Two-dimensional Li₂⁵⁺ at a bond length of 0.5, odd in z: a moment bootstrap for the energy, and which identities to add

An electron moves in the xz plane around two fixed nuclei on the z axis: A, of charge 3, at z = −0.25, and B, of charge 3, at z = 0.25. Its distances are a from A and b from B. E is the lowest level that is odd in z. In atomic units, without the constant Coulomb energy between A and B,
  H = −∇²/2 + V, with V = −3/a − 3/b.
A large variational calculation gives E ≈ −20.7915 (computed), and the continuum for this symmetry starts at 0. The task is to prove a lower bound without a basis set.

The configurations are |a − b| ≤ 0.5 ≤ a + b. Let c = (a² + b² − 0.25)/(2ab), the cosine of the angle between the directions to A and B. Also z = (a² − b²)/1. The lowest state is unique and has no nodes beyond those that its symmetry forces, so it is χ times a function of a and b that is symmetric in a and b, where χ = z. As ∇²χ = 0, ∇²(χf) = χΔf, where Δf = ∇²f + 2∇χ·∇f/χ. Then
  |∇a|² = 1, |∇b|² = 1, ∇a·∇b = c, Δa = 1/(2az) + 3/a, Δb = 3/b − 1/(2bz).

Let ψ be the lowest state, ⟨X⟩ the mean of X with weight |ψ|², and g = ∇ ln(ψ/χ). For any function f, ⟨f(H − E)⟩ = 0, which after integrating by parts reads
  ⟨f|g|²/2 + f(V − E) − Δf/4⟩ = 0.
For any vector field Y, integrating by parts gives
  ⟨Y·g + div Y/2⟩ = 0,
where div includes the weight |χ|², so that div(h∇v) = ∇h·∇v + hΔv. Here Y and ∇f must stay bounded near the charges, have no jumps, and grow at most like a power, so that no boundary term is left. The bootstrap keeps a few of these identities, forgets that they come from a wave function, and allows any probability distribution of the configuration and of g that satisfies them. The bound is the lowest energy of any allowed distribution. An identity that this distribution already satisfies can't improve it alone. One that it violates may not either, if other distributions tie with it. To prove a bound, add the identities with multipliers, so that f and Y become sums. Completing the square in g gives
  ⟨f(V − E) − Δf/4 + div Y/2 − |Y|²/(2f)⟩ ≤ 0, provided that f ≥ 0.
So if the function in these brackets is nowhere negative with E₀ in place of E, then (E − E₀)⟨f⟩ ≥ 0, and E ≥ E₀. “Proved” means that this was verified rigorously for all configurations by Bernstein subdivision. Proved bounds are rounded down, and the gaps and their percentages come from the bounds and E as printed. Limits are for ε → 0⁺, and a vanishing probability can still add to a mean that is large there. The distributions are rounded, so they meet even the kept identities only to within about 3% of their terms.

Each round scans a list of 16 simple identities for single additions, taking each f with its matching Y. It also looks for groups, by adding all the identities up to some degree and, if they gain, dropping the least useful in turn. It sets aside additions that gain too little, are numerically doubtful, or would bring more than 6 new identities or 17 in all. Of the rest it keeps the one with the largest estimate of ln(old gap/new gap)/(n + 1), even if another has a better bound. Here n is the number of identities added, and the gap is to the computed E. Any other additions shown are picked afterwards, and only if their bounds are worse and don't nearly tie. The tests on the distributions also come afterwards, and play no part in the choice.

Start with (1) and (2):
  (1) f = 1: ⟨|g|²⟩/2 − 3⟨1/a⟩ − 3⟨1/b⟩ − E = 0.
  (2) Y = ∇a + ∇b: ⟨∇a·g⟩ + ⟨∇b·g⟩ + ⟨1/(az)⟩/4 − ⟨1/(bz)⟩/4 + 3⟨1/a⟩/2 + 3⟨1/b⟩/2 = 0.
With f = 1 and Y = 6∇a + 6∇b, E ≥ −72 is proved, which leaves a gap of 51 to the computed E.
The allowed distribution with the lowest energy is about this one (computed), which no wave function has:
  probability 1 at a = 1/ε + 0.5, b = 1/ε (far away, on the axis, on the side of B), with g = −6∇a − 6∇b
  probability 48ε at a = 0.5 + ε, b = ε (at B), with g = −6∇a − 6∇b

Round 1. Some of the candidate identities, tested on this distribution with E = −72:
  (3) f = a + b: ⟨(a + b)|g|²⟩/2 − ⟨1/(az)⟩/8 + ⟨1/(bz)⟩/8 − 3⟨1/a⟩/4 − 3⟨1/b⟩/4 − 6 − 3⟨a/b⟩ − 3⟨b/a⟩ − E⟨a + b⟩ = 0.
    Here the left side tends to +∞.
  (4) Y = a∇b + b∇a: ⟨b∇a·g⟩ + ⟨a∇b·g⟩ − ⟨a/(bz)⟩/4 + ⟨b/(az)⟩/4 + 3⟨a/b⟩/2 + 3⟨b/a⟩/2 + ⟨c⟩ = 0.
    Here the left side tends to −∞.
  (5) f = a² + b²: ⟨(a² + b²)|g|²⟩/2 − 4 − 3⟨a²/b⟩ − 3⟨a⟩ − 3⟨b²/a⟩ − 3⟨b⟩ − E⟨a² + b²⟩ = 0.
    Here the left side tends to +∞.
  (6) Y = a²∇b + b²∇a: ⟨b²∇a·g⟩ + ⟨a²∇b·g⟩ − ⟨a²/(bz)⟩/4 + ⟨b²/(az)⟩/4 + 3⟨a²/b⟩/2 + 3⟨b²/a⟩/2 + ⟨ac⟩ + ⟨bc⟩ = 0.
    Here the left side tends to −∞.
  (7) Y = a²∇a + b²∇b: ⟨a²∇a·g⟩ + ⟨b²∇b·g⟩ + ⟨a/z⟩/4 − ⟨b/z⟩/4 + 5⟨a⟩/2 + 5⟨b⟩/2 = 0.
    Here the left side tends to −∞.
Adding identities to those kept so far would give (computed):
  (3) and (4): E ≥ −22
  (5), (6) and (7): E ≥ −24
Keep (3) and (4). Leaving one of them out would give, for example (computed):
  (3) alone: E ≥ −37
With f = 1 + 2.6a + 2.6b and Y = (9.27 + 12b)∇a + (9.27 + 12a)∇b, E ≥ −22.27 is proved, which leaves a gap of 1.5.
The allowed distribution with the lowest energy is about this one (computed), which no wave function has:
  probability 0.63 at a = 0.626, b = 0.126 (on the axis, on the side of B), with g = −3.65∇a − 5.68∇b
  probability 0.37 at a = 0.4635, b = 0.0365 (between A and B, on the side of B), with g = −4.22∇a − 6.45∇b

Round 2. Some of the candidate identities, tested on this distribution with E = −22.27:
  (5) as above.
    Here the left side is 11.4 − 4.0 − 12.4 − 1.7 − 0.05 − 0.3 + 7.5 ≈ 0.5.
  (6) as above.
    Here the left side is −0.09 − 2.48 − 3.85 + 0.01 + 6.21 + 0.03 + 0.22 + 0.07 ≈ 0.12.
  (8) Y = a∇a + b∇b: ⟨a∇a·g⟩ + ⟨b∇b·g⟩ + 4 = 0.
    Here the left side is −3.30 − 0.77 + 4.00 ≈ −0.07.
  (7) as above.
    Here the left side is −2.13 − 0.09 + 0.46 − 0.07 + 1.41 + 0.23 ≈ −0.19.
  (9) f = ab: ⟨ab|g|²⟩/2 + ⟨a/(bz)⟩/8 − ⟨b/(az)⟩/8 − 3⟨a/b⟩/4 − 3⟨b/a⟩/4 − 3⟨a⟩ − 3⟨b⟩ − ⟨c⟩/2 − E⟨ab⟩ = 0.
    Here the left side is 2.18 + 3.79 − 0.06 − 5.87 − 0.12 − 1.70 − 0.28 − 0.13 + 1.25 ≈ −0.94.
  (10) Y = ab∇a + ab∇b: ⟨ab∇a·g⟩ + ⟨ab∇b·g⟩ − ⟨a/z⟩/4 + ⟨b/z⟩/4 + ⟨a(4 + c)⟩/2 + ⟨b(4 + c)⟩/2 = 0.
    Here the left side is −0.45 − 0.48 − 0.46 + 0.07 + 1.24 + 0.22 ≈ 0.14.
Adding identities to those kept so far would give (computed):
  (8): E ≥ −22.06
  (5), (6) and (7): E ≥ −21.62
  (9) and (10): no gain (meaning under about 1% of what is left to gain)
Keep (5), (6) and (7). Leaving one of them out would give, for example (computed):
  (5) and (6) alone: E ≥ −21.65
  (5) and (7) alone: E ≥ −21.92
With f = 1 + 1.36a + 1.36b + 1.83a² + 1.83b² and Y = (8.46 + 5.1b + 2a² + 10b²)∇a + (8.46 + 5.1a + 10a² + 2b²)∇b, E ≥ −21.65 is proved, which leaves a gap of 0.86.
The allowed distribution with the lowest energy is about this one (computed), which no wave function has:
  probability 0.72 at a = 0.593, b = 0.146 (on the side of B), with g = −3.77∇a − 5.6∇b
  probability 0.28 at a = 0.4515, b = 0.0485 (between A and B, on the side of B), with g = −4.44∇a − 6.22∇b
  probability 4ε at a = 0.5 + ε, b = ε (at B), with g = −4.19∇a − 6.32∇b
  probability 0.0056ε² at a = 1/ε + 0.5, b = 1/ε (far away, on the axis, on the side of B), with g = −3.28∇a − 3.28∇b

Round 3. Some of the candidate identities, tested on this distribution with E = −21.65:
  (8) as above.
    Here the left side is −3.08 − 0.89 + 4.00 ≈ 0.03.
  (11) f = a³ + b³: ⟨(a³ + b³)|g|²⟩/2 − 3⟨a/z⟩/8 + 3⟨b/z⟩/8 − 15⟨a⟩/4 − 15⟨b⟩/4 − 3⟨a³/b⟩ − 3⟨a²⟩ − 3⟨b³/a⟩ − 3⟨b²⟩ − E⟨a³ + b³⟩ = 0.
    Here the left side tends to +∞.
  (12) Y = a³∇a + b³∇b: ⟨a³∇a·g⟩ + ⟨b³∇b·g⟩ + ⟨a²/z⟩/4 − ⟨b²/z⟩/4 + 3⟨a²⟩ + 3⟨b²⟩ = 0.
    Here the left side tends to −∞.
  (13) Y = a³∇b + b³∇a: ⟨b³∇a·g⟩ + ⟨a³∇b·g⟩ − ⟨a³/(bz)⟩/4 + ⟨b³/(az)⟩/4 + 3⟨a³/b⟩/2 + 3⟨b³/a⟩/2 + 3⟨a²c⟩/2 + 3⟨b²c⟩/2 = 0.
    Here the left side tends to −∞.
  (10) as above.
    Here the left side is −0.51 − 0.56 − 0.48 + 0.10 + 1.20 + 0.27 ≈ 0.02.
Adding identities to those kept so far would give (computed):
  (8): no gain
  (11), (12) and (13): E ≥ −21.02
  (10): no gain
Keep (11), (12) and (13). Leaving one of them out would give, for example (computed):
  (11) and (12) alone: E ≥ −21.16
  (11) and (13) alone: E ≥ −21.26
With f = 1 + 1.851a + 1.851b − 3.79a² − 3.79b² + 2.3a³ + 2.3b³ and Y = (7.7485 − 4.76b − 19.3a² + 18.6b² + 16a³ − 12b³)∇a + (7.7485 − 4.76a + 18.6a² − 19.3b² − 12a³ + 16b³)∇b, E ≥ −21.03 is proved, which leaves a gap of 0.24.

Round 4. Some of the candidate identities:
  (14) Y = a²b∇b + ab²∇a: ⟨ab²∇a·g⟩ + ⟨a²b∇b·g⟩ − ⟨a²/z⟩/4 + ⟨b²/z⟩/4 + 2⟨a²⟩ + 2⟨b²⟩ + 2⟨abc⟩ = 0.
Adding identities to those kept so far would give (computed):
  (8): no gain
  (8), (9) and (10): E ≥ −20.962
  (14): E ≥ −21.015
Keep (8), (9) and (10). Leaving one of them out would give, for example (computed):
  (8) and (9) alone: E ≥ −20.990
  (8) and (10) alone: E ≥ −21.018
With f = 1 + 6.262a + 6.262b − 7.48a² − 5ab − 7.48b² + 4a³ + 4b³ and Y = (13.054 + 9a + 3.79b − 37.7a² − 20ab + 19b² + 27a³ − 10b³)∇a + (13.054 + 3.79a + 9b + 19a² − 20ab − 37.7b² − 10a³ + 27b³)∇b, E ≥ −20.969 is proved, which leaves a gap of 0.18.

Round 5. Some of the candidate identities:
  (15) f = a²b + ab²: ⟨(a²b + ab²)|g|²⟩/2 + ⟨a²/(bz)⟩/8 + ⟨a/z⟩/4 − ⟨b²/(az)⟩/8 − ⟨b/z⟩/4 − 3⟨a²/b⟩/4 − ⟨a(2 + c)⟩ − 3⟨b²/a⟩/4 − ⟨b(2 + c)⟩ − 3⟨a²⟩ − 6⟨ab⟩ − 3⟨b²⟩ − E⟨a²b + ab²⟩ = 0.
Adding identities to those kept so far would give (computed):
  (15): E ≥ −20.896
  (14): E ≥ −20.928
Keep (15). With f = 1 + 4.8165a + 4.8165b − 4.66a² − 9ab − 4.66b² + 2.3a³ + 3a²b + 3ab² + 2.3b³ and Y = (14.293 − 7a − 1.65b − 6.4a² − 8ab + 10b² + 8a³ − 2b³)∇a + (14.293 − 1.65a − 7b + 10a² − 8ab − 6.4b² − 2a³ + 8b³)∇b, E ≥ −20.901 is proved, which leaves a gap of 0.11.
One more round was tried, but did not end in a better proved bound.

With 14 identities, the gap is 0.21% of the first one, and 0.53% of the binding energy.